Which operators carry a lower bound: 4 electrons in 4 orbitals of NiCH₃⁺ with its Ni–C bond stretched to 3.30 Å

NiCH₃⁺, with its Ni–C bond stretched from 1.85 to 3.30 Å. Its heavy atoms lie along y. We keep 4 electrons in 4 atom-centred combinations of ROHF/def2-SVP orbitals of the triplet, and freeze the other 32. They are 1 = s(Ni), 2 = p(C→Ni), 3 = dxz(Ni), 4 = d(Ni).

Let a_p and b_p remove an up and a down electron from orbital p, and E_pq = a_p†a_q + b_p†b_q. Then H = Σ h_pq E_pq + ½ Σ (pq|rs) (E_pq E_rs − δ_qr E_ps) is defined by these rounded integrals, with h_pq = h_qp and (pq|rs) = (qp|rs) = (rs|pq). Any others are set to zero. That can drop small repulsion integrals. With that and the rounding, this H is only a model of the active space. Energies are in millihartree.
h11 = −1496, h22 = −1051, h33 = −2580, h44 = −2581, h12 = −74, h14 = 60, h24 = −15
(11|11) = 302, (11|22) = 192, (11|33) = 391, (11|44) = 392, (22|22) = 593, (22|33) = 176, (22|44) = 180, (33|33) = 1047, (33|44) = 952, (44|44) = 1044
(12|12) = 6, (13|13) = 6, (14|14) = 8, (34|34) = 47
(11|12) = 7, (11|14) = −6, (11|24) = 2, (22|12) = −11, (22|14) = −4, (22|24) = −4, (33|12) = 4, (33|14) = −28, (33|24) = 12, (44|12) = 5, (44|14) = −32, (44|24) = 14
(13|34) = −2

E₀ is the lowest energy of this finite-basis H for N↑ = 3 up and N↓ = 1 down electrons. Write u_p = a_p†a_p and d_p = b_p†b_p for the occupations. ⟨H⟩ is linear in the moments, the expectation values of normal-ordered products, which make up the reduced density matrices (RDMs). As H is real, we can take the state to be real, so that a product and its adjoint have the same moment. Minimizing ⟨H⟩ over all values of the moments that meet a chosen set of necessary conditions is a semidefinite program, and gives a lower bound (the variational 2-RDM method, or bootstrap).

The N-representability conditions that we impose are:
- Sum rules: ⟨(N↑ − 3)X⟩ = ⟨(N↓ − 1)X⟩ = 0, where X is 1, a_p†a_q or b_p†b_q.
- Box bounds: a product of occupations has a moment between 0 and 1, and any other moment is within ±0.5.
- ⟨A†A⟩ ≥ 0 for each single operator A that is a product of one or two creators or annihilators.
- The square O†O has ⟨O†O⟩ ≥ 0 for every real combination O of the operators in a chosen basis, so that their moment matrix ⟨A†B⟩ is positive semidefinite. It has a block for each way of changing N↑ and N↓: a†a (with b†b and 1), a†b, b†a, aa, ba, bb, a†a†, a†b†, b†b†, a, b, a† and b†. Complete blocks give the P (pair), Q (hole pair) and G (particle–hole) conditions.

This H is small enough to diagonalize, so we do that first. To make a trial state, we take the main kets of the exact lowest state, and optimize and round their amplitudes. This trial state, which we don't normalize, gives an upper bound. In its kets, pq creates the singlet pair a_p†b_q† + a_q†b_p†, pp creates a_p†b_p†, and a lone p creates a_p†.
ψ = 100|12 3 4⟩ + 69|11 3 4⟩ + 27|22 3 4⟩ − 19|14 2 3⟩ + 9|34 1 2⟩ − 3|11 2 3⟩ − 3|44 1 3⟩ + |22 1 3⟩
Its energy is U ≈ −5542.561. The orbitals hold 1.18, 0.82, 1.00 and 1.00 electrons. By the gap we mean U minus the lower bound, and by a gain or loss a rise or fall of the lower bound. We also use E₀ to judge our progress and decide when to stop.

We start with all 137 operators in the basis. The bound is then −5542.573, and the gap is 0.012. Adding the T1 and T2 conditions as well, ⟨O†O + OO†⟩ ≥ 0 for every cubic O, would leave 0.012. The question is which of our operators the bound needs, if we let the gap grow to a limit of about 7.2. Choices are made before rounding, and ties or very near ties are broken arbitrarily. Gains, losses and computed bounds follow from the rounded gaps, so a very small gain or loss shows as zero. Moments, matrix entries, weights and other diagnostics are each rounded from unrounded values, so they can disagree in the last digits, or show as zero when small. Numbers are computed in floating point unless they are called proved. Proved bounds are rounded outwards, and the windows between them come from the printed numbers. By the minimizer we mean the optimal moments, taken near their analytic centre if they aren't unique.

Leaving aside the smallest blocks:
block | operators | gap without it | gap with no other block
a†a | 33 | 0.012 | 14.27
a†b | 16 | 0.024 | 65.0
b†a | 16 | 0.012 | 367
aa | 6 | 0.012 | 428
ba | 16 | 0.012 | 108.7
bb | 6 | 0.012 | 428
a†a† | 6 | 0.012 | 432
a†b† | 16 | 0.012 | 143.4
b†b† | 6 | 0.012 | 422

The dual solution is a certificate: it writes ⟨H⟩ as the bound plus nonnegative terms, such as weighted squares. A term's slack is its value in ψ, so the slacks add up to the gap and show where the bound, or ψ, falls short. In a tight certificate, an operator's square can therefore have a large weight only if the operator nearly annihilates ψ. A certificate's split into squares isn't unique, so squares that we quote in different places can come from different splits.

These are some of the certificate's main squares:
weight | operator | slack
240 | b2a2 − 0.16 b1a2 − 0.15 b2a1 + … | 0.003
183 | a1†b2 + 0.16 a2†b2 − 0.15 a1†b1 + 0.04 a1†b4 + … | 0.001
42 | a2†b1 + 0.42 a1†b1 − 0.35 a2†b2 + … | 0.0003
39 | b1a1 − 0.4 b1a2 − 0.37 b2a1 + 0.05 b4a1 + … | 0.0003
31 | d2 + 0.96 u2 + 0.3 u1 − 1.25 + … | 0.001
31 | a2†b2† + 0.4 a2†b1† + 0.38 a1†b2† + 0.07 a1†b1† + … | 0.0004
14 | d1 + 0.86 u1 − 0.45 b1†b2 − 1.08 + … | 0.0002
11 | a1†b1 + 0.77 a2†b2 − 0.44 a3†b3 | <0.0001
To see why b2a2 and b2a1 go together, note that b2a2|22 3 4⟩ = b2a1|12 3 4⟩. These kets have amplitudes 27 and 100 in ψ, so they cancel in b2a2 − 0.27 b2a1. Its square averages to 0.00005 in ψ, against 0.033 for b2a2 alone.
Note that a1†b2|22 3 4⟩ = −a2†b2|12 3 4⟩. These kets have amplitudes 27 and 100 in ψ, so they cancel in a1†b2 + 0.27 a2†b2. Its square averages to 0 in ψ, against 0.033 for a1†b2 alone.
The operator a2†b1 − a2†b2 takes an electron from the antibonding combination of s(Ni) and p(C→Ni), φ1 − φ2 (where φ_p is orbital p), which holds only 0.09 down electrons. So its square averages to only 0.043 in ψ, against 0.21 for a2†b1 alone.

We first remove the whole of blocks b†a, aa, ba, bb, a†a†, a†b†, b†b†, a, b, a† and b†, which leaves a gap of 0.012. We then try removing each operator in turn, and drop a2†a3, a3†a2, u3, b2†b3, b3†b1, b3†b2, d3, a1†b3, a1†b4, a2†b3, a2†b4, a3†b1, a3†b2, a3†b4 and a4†b3, which add little. That leaves a gap of 0.033. From here we remove one operator at a time. Removing an operator is like adding an infinite ε to its diagonal entry in the moment matrix. As ε grows, the bound falls at the rate Z, the operator's diagonal entry in the certificate's Gram matrix. But Z shrinks as other operators take over, at first over the range r = −Z/(dZ/dε). So Zr is a rough guide to the loss. It is usually too low, and far too low if the others can't take over fully. One extra solve gives Z and r for every operator, from the interior-point solver's Hessian on the central path at a barrier weight of gap/200. The first time, we try every removal by solving again. After that we try the four with the least Zr, five at random, and those that lost least when last tried. We take the one that loses least, and the tables show it with a random sample of the others that we tried.

Next we remove a3†b3, which leaves a gap of 0.047.

With 33 operators left, the gap is 0.047. We try 10 removals, and show 5.
operator | Z | r | Zr | loss
a2†a1 | 4.0 | 0.0011 | 0.004 | 0.045
a4†a1 | 10 | 0.00037 | 0.004 | 3.96
a4†a2 | 4.4 | 0.00028 | 0.001 | 0.593
u4 | 69 | 0.00030 | 0.021 | 0.025
b1†b4 | 32 | 0.00070 | 0.022 | 3.47
We remove u4, which counts the up electrons in d(Ni). That makes d2 matter more: its loss rises from 2.056 to 5.07.
The new minimizer has ⟨d4a2†a4⟩ = −0.0024 (−0.0013 in ψ; coefficient 28 in ⟨H⟩, counting every term with this moment) and ⟨d4⟩ = 0.0053 (0.0049 in ψ). For A = d4, B = u4, C = a4†a2 and D = 1,
⟨A†A⟩ = ⟨d4⟩ = 0.00533
⟨A†B⟩ = ⟨u4d4⟩ = 0.000319, ⟨B†B⟩ = ⟨u4⟩ = 0.99447
⟨A†C⟩ = ⟨d4a2†a4⟩ = −0.00236, ⟨B†C⟩ = ⟨a2†a4⟩ = 0.01451, ⟨C†C⟩ = ⟨u2⟩ − ⟨u2u4⟩ = 0.0055
⟨A†D⟩ = ⟨d4⟩ = 0.005331, ⟨B†D⟩ = ⟨u4⟩ = 0.99447, ⟨C†D⟩ = ⟨a2†a4⟩ = 0.01451, ⟨D†D⟩ = 1
So O = A + 0.9B + 0.4C − 0.9D has ⟨O†O⟩ = −0.00022, against 0.00053 in ψ.

With 32 operators left, the gap is 0.072. We try 12 removals, and show 6.
operator | Z | r | Zr | loss
a2†a1 | 3.0 | 0.0083 | 0.025 | 0.099
a2†a4 | 0.27 | 0.028 | 0.008 | 0.024
a3†a1 | 0.83 | 0.045 | 0.037 | 6.00
a4†a2 | 4.8 | 0.00063 | 0.003 | 1.756
b1†b3 | 49 | 0.024 | 1.2 | 15.69
a4†b4 | 2.3 | 0.00036 | 0.001 | 5.97
We remove a2†a4, which moves an electron from d(Ni) to p(C→Ni).
The new minimizer has ⟨d4b1†b2⟩ = −0.0012 (0.0000 in ψ; coefficient 10 in ⟨H⟩) and ⟨a1†b4†b1a4⟩ = −0.0379 (−0.0364 in ψ; coefficient 16 in ⟨H⟩). For A = b1†b4, B = b2†b4, C = a1†a4 and D = a2†a4,
⟨A†A⟩ = ⟨d4⟩ − ⟨d1d4⟩ = 0.0051
⟨A†B⟩ = −⟨d4b1†b2⟩ = 0.00124, ⟨B†B⟩ = ⟨d4⟩ − ⟨d2d4⟩ = 0.0051
⟨A†C⟩ = ⟨a1†b4†b1a4⟩ = −0.0379, ⟨B†C⟩ = ⟨a1†b4†b2a4⟩ = −0.0126, ⟨C†C⟩ = ⟨u4⟩ − ⟨u1u4⟩ = 0.327
⟨A†D⟩ = ⟨a2†b4†b1a4⟩ = 0.0326, ⟨B†D⟩ = ⟨a2†b4†b2a4⟩ = 0.0462, ⟨C†D⟩ = −⟨u4a1†a2⟩ = −0.373, ⟨D†D⟩ = ⟨u4⟩ − ⟨u2u4⟩ = 0.663
So O = A − 0.9B + 0.3C + 0.17D has ⟨O†O⟩ = −0.0014, against 0.0010 in ψ.

With 31 operators left, the gap is 0.096. We try 12 removals, and show 7.
operator | Z | r | Zr | loss
1 | 670 | 0.0013 | 0.87 | 20.55
a1†a3 | 0.80 | 1.2 | 1.0 | 5.68
a2†a1 | 3.9 | 0.0075 | 0.029 | 0.082
a4†a1 | 25 | 0.00029 | 0.007 | 7.31
b1†b4 | 12 | 0.00047 | 0.006 | 3.67
b2†b4 | 1.9 | 0.0073 | 0.014 | 0.281
a4†b2 | 650 | 0.0018 | 1.2 | 2.394
We remove a2†a1, which moves an electron from s(Ni) to p(C→Ni). That makes d1 matter more: its loss rises from 0.772 to 1.354.

With 30 operators left, the gap is 0.178. We try 14 removals, and show 7.
operator | Z | r | Zr | loss
a1†a4 | 0.50 | 0.14 | 0.070 | 0.169
a4†a1 | 12 | 0.0014 | 0.017 | 7.37
b1†b4 | 12 | 0.0016 | 0.019 | 3.65
b2†b4 | 1.2 | 0.0076 | 0.009 | 0.329
b4†b1 | 0.50 | 0.046 | 0.023 | 0.204
a4†b1 | 347 | 0.0069 | 2.4 | 4.55
a4†b4 | 9.4 | 0.0015 | 0.014 | 6.00
We remove a1†a4, which moves an electron from d(Ni) to s(Ni).
The new minimizer has ⟨a1†b4†b1a4⟩ = −0.043 (−0.036 in ψ; coefficient 16 in ⟨H⟩) and ⟨d4b1†b2⟩ = 0.0016 (0.0000 in ψ; coefficient 10 in ⟨H⟩). For A = b1†b4, B = b2†b4, C = a1†a4 and D = u1,
⟨A†A⟩ = ⟨d4⟩ − ⟨d1d4⟩ = 0.0067
⟨A†B⟩ = −⟨d4b1†b2⟩ = −0.0016, ⟨B†B⟩ = ⟨d4⟩ − ⟨d2d4⟩ = 0.0067
⟨A†C⟩ = ⟨a1†b4†b1a4⟩ = −0.0428, ⟨B†C⟩ = ⟨a1†b4†b2a4⟩ = −0.014, ⟨C†C⟩ = ⟨u4⟩ − ⟨u1u4⟩ = 0.329
⟨A†D⟩ = ⟨u1b1†b4⟩ = −0.017, ⟨B†D⟩ = ⟨u1b2†b4⟩ = −0.025, ⟨C†D⟩ = ⟨a1†a4⟩ = −0.02, ⟨D†D⟩ = ⟨u1⟩ = 0.67
So O = A + 0.6B + 0.16C + 0.05D has ⟨O†O⟩ = −0.0026, against 0.0010 in ψ.

With 29 operators left, the gap is 0.347. We try 13 removals, and show 6.
operator | Z | r | Zr | loss
a3†a4 | 32 | 0.0093 | 0.30 | 7.13
b2†b4 | 0.81 | 0.015 | 0.012 | 0.283
b4†b2 | 1.9 | 0.16 | 0.30 | 0.965
d4 | 5.1 | 0.0051 | 0.026 | 7.01
a1†b1 | 20 | 0.0078 | 0.16 | 0.757
a4†b4 | 9.1 | 0.0015 | 0.014 | 6.23
We remove b2†b4, which moves an electron from d(Ni) to p(C→Ni).
The new minimizer has ⟨u1b2†b4⟩ = −0.038 (−0.013 in ψ; coefficient 4 in ⟨H⟩) and ⟨b2†b4⟩ = −0.001 (−0.013 in ψ; coefficient −30 in ⟨H⟩). For A = b2†b4, B = u1, C = a1†a2 and D = d2,
⟨A†A⟩ = ⟨d4⟩ − ⟨d2d4⟩ = 0.007
⟨A†B⟩ = ⟨u1b2†b4⟩ = −0.038, ⟨B†B⟩ = ⟨u1⟩ = 0.671
⟨A†C⟩ = ⟨a1†b4†b2a2⟩ = 0, ⟨B†C⟩ = ⟨a1†a2⟩ = 0.371, ⟨C†C⟩ = ⟨u2⟩ − ⟨u1u2⟩ = 0.329
⟨A†D⟩ = ⟨b2†b4⟩ = −0.001, ⟨B†D⟩ = ⟨u1d2⟩ = 0.443, ⟨C†D⟩ = ⟨d2a1†a2⟩ = 0.120, ⟨D†D⟩ = ⟨d2⟩ = 0.48
So O = A + 0.6B − 0.5C − 0.4D has ⟨O†O⟩ = −0.024, against 0.014 in ψ.

With 28 operators left, the gap is 0.630. We try 12 removals, and show 7.
operator | Z | r | Zr | loss
a3†a1 | 1.4 | 0.025 | 0.035 | 6.00
a4†a3 | 20 | 0.012 | 0.24 | 3.87
b1†b3 | 35 | 0.029 | 1.0 | 15.58
b2†b1 | 16 | 0.092 | 1.5 | 1.232
a1†b1 | 20 | 0.013 | 0.26 | 0.882
a2†b1 | 20 | 0.0036 | 0.072 | 2.94
a4†b4 | 6.0 | 0.0019 | 0.011 | 6.34
We remove a1†b1, which flips the spin in s(Ni).
The new minimizer has ⟨u1b1†b2⟩ = 0.270 (0.31 in ψ; coefficient 14 in ⟨H⟩), ⟨d2⟩ = 0.428 (0.48 in ψ), ⟨d1⟩ = 0.547, ⟨u1d1⟩ = 0.223, ⟨u1d2⟩ = 0.400, ⟨u2d1⟩ = 0.32, ⟨b1†b2⟩ = 0.399, ⟨d1a1†a2⟩ = 0.257 and ⟨a1†b1†b2a2⟩ = 0.067. For O = a1†b2 − 0.7 a1†b1 − 0.4 a2†b1,
⟨O†O⟩ = [⟨d2⟩ − ⟨u1d2⟩] + 0.49[⟨d1⟩ − ⟨u1d1⟩] + 0.16[⟨d1⟩ − ⟨u2d1⟩] − 1.4[⟨b1†b2⟩ − ⟨u1b1†b2⟩] + 0.8⟨a1†b1†b2a2⟩ − 0.56⟨d1a1†a2⟩ = 0.028 + 0.159 + 0.036 − 0.181 + 0.054 − 0.144 = −0.048, against 0.0002 in ψ.

With 27 operators left, the gap is 1.512. We try 16 removals, and show 9.
operator | Z | r | Zr | loss
a1†a2 | 39 | 6.1 | 238 | 41.6
a3†a1 | 2.3 | 0.027 | 0.062 | 6.00
a4†a1 | 36 | 0.049 | 1.8 | 41.4
d1 | 84 | 0.016 | 1.3 | 26.65
b1†b2 | 14 | 0.38 | 5.3 | 12.51
b3†b4 | 18 | 0.020 | 0.36 | 1.67
b4†b1 | 2.6 | 0.54 | 1.4 | 9.20
b4†b3 | 27 | 0.014 | 0.38 | 8.23
d4 | 16 | 0.015 | 0.24 | 7.85
We remove b3†b4, which moves an electron from d(Ni) to dxz(Ni). That makes b4†b3 matter more: its loss rises from 8.23 to 95.8.
The new minimizer has ⟨a3†b3†b4a4⟩ = −0.29 (0.00 in ψ; coefficient 94 in ⟨H⟩), ⟨u3⟩ = 0.70 (1.00 in ψ), ⟨d4⟩ = 0.02, ⟨u3u4⟩ = 0.68 and ⟨d3d4⟩ = 0. For O = a4†a3 + b3†b4,
⟨O†O⟩ = [⟨u3⟩ − ⟨u3u4⟩] + [⟨d4⟩ − ⟨d3d4⟩] + 2⟨a3†b3†b4a4⟩ = 0.02 + 0.02 − 0.58 = −0.54, against 0.010 in ψ.

With 26 operators left, the gap is 3.18. We try 11 removals, and show 6.
operator | Z | r | Zr | loss
a1†a3 | 4.4 | 1.4 | 6.2 | 6.99
a3†a1 | 4.4 | 1.4 | 6.2 | 7.44
a4†a1 | 30 | 0.071 | 2.1 | 43.1
d1 | 86 | 0.025 | 2.2 | 29.4
d4 | 5.8 | 0.052 | 0.30 | 7.62
a4†b2 | 561 | 0.00068 | 0.38 | 3.73
We remove a4†b2, which moves an electron from p(C→Ni) to d(Ni) and flips its spin.
The new minimizer has ⟨u4b2†b4⟩ = −0.5 (−0.01 in ψ; coefficient 28 in ⟨H⟩), ⟨d2⟩ = 0.32, ⟨d4⟩ = 0.04, ⟨u4d2⟩ = 0.32, ⟨u4d4⟩ = 0 and ⟨b2†b4⟩ = 0.01. For O = a4†b2 − a4†b4,
⟨O†O⟩ = [⟨d2⟩ − ⟨u4d2⟩] + [⟨d4⟩ − ⟨u4d4⟩] − 2[⟨b2†b4⟩ − ⟨u4b2†b4⟩] = 0.00 + 0.04 − 1.02 = −0.98, against less than 0.01 in ψ.

Every removal that we try now would take the gap past our limit, so we stop. A check of all the removals shows that the cheapest, of a4†b1, would raise it to 11.58. We end with these 25 operators, for which the bound is −5549.47 and the gap is 6.91:
Block a†a: all but a1†a4, a2†a1, a2†a3, a2†a4, a3†a2, u3, u4, b2†b3, b2†b4, b3†b1, b3†b2, d3 and b3†b4
Block a†b: a1†b2, a2†b1, a2†b2, a4†b1, a4†b4

Losses don't add. Two operators that can stand in for each other lose more together than the sum, and two that need each other lose less. We try a random 40 of the 263 pairs that share an orbital or a block. These are the three that lose most relative to the sum, the two that lose least, and one more at random:
A | B | without A | without B | without both
1 | u2 | 68.0 | 85.5 | 115.9
d1 | a4†b1 | 30.4 | 4.67 | 44.5
b1†b2 | b2†b1 | 12.01 | 27.9 | 68.8
b1†b4 | d4 | 12.97 | 7.52 | 30.5
b2†b1 | b4†b3 | 27.9 | 95.1 | 125.3
a1†b2 | a2†b2 | 36.4 | 34.1 | 36.4

For comparison, a greedy search upwards from an empty basis picks these, with the gap after each: a1†b4†, a3†b3†, a4†b1† and a4†b4† → 358; a3†b3 and a4†b4 → 313; a1†b1† → 290.6; a2†b4 → 278.8; a2†b2 → 265.4; a1†b2 → 249.6; a4†b2 → 215.9; a1†b2†, a2†b1† and a2†b2† → 143.7; b1a2 and b2a2 → 108.4; b4a2 → 90.5; b2b1 and b4b2 → 68.5; b4b1 → 57.5; a2†b1 → 47.8; a1†b1 → 40.6; a1†a2 and a4†a2 → 26.54; u3 → 20.13.

The sum-of-squares certificate for the conditions that we chose, rounded to rational numbers and verified in exact arithmetic, proves E₀ ≥ −5549.47. These are some of its main squares:
weight | operator | slack
294 | d2 + 0.89 u2 + 0.37 d1 − 1.23 + … | 0.8
249 | a1†b2 + 0.36 a2†b2 − 0.13 a2†b1 − 0.03 a4†b4 | 0.003
67 | d1 + 0.91 u1 + 0.39 b2†b1 − 1.1 + … | 0.4
31 | a4†a1 − 0.44 u1 − 0.25 b1†b2 + 0.47 + … | 1.0
20 | a4†a2 + 0.28 b1†b2 − 0.24 a1†a2 − 0.23 + … | 1.0
6.4 | a1†a2 − 0.86 b1†b2 + 0.58 d4 − 0.38 u1 + … | 0.1
The operator a2†b2 − a2†b1 takes an electron from the antibonding combination of p(C→Ni) and s(Ni), φ2 − φ1, which holds only 0.09 down electrons. So its square averages to only 0.043 in ψ, against 0.45 for a2†b2 alone.

With the trial state, we have proved −5549.47 ≤ E₀ ≤ −5542.56, a window of 6.91. Our earlier diagonalization gave E₀ ≈ −5542.57, so the lower bound is off by 6.90 and the upper by 0.01.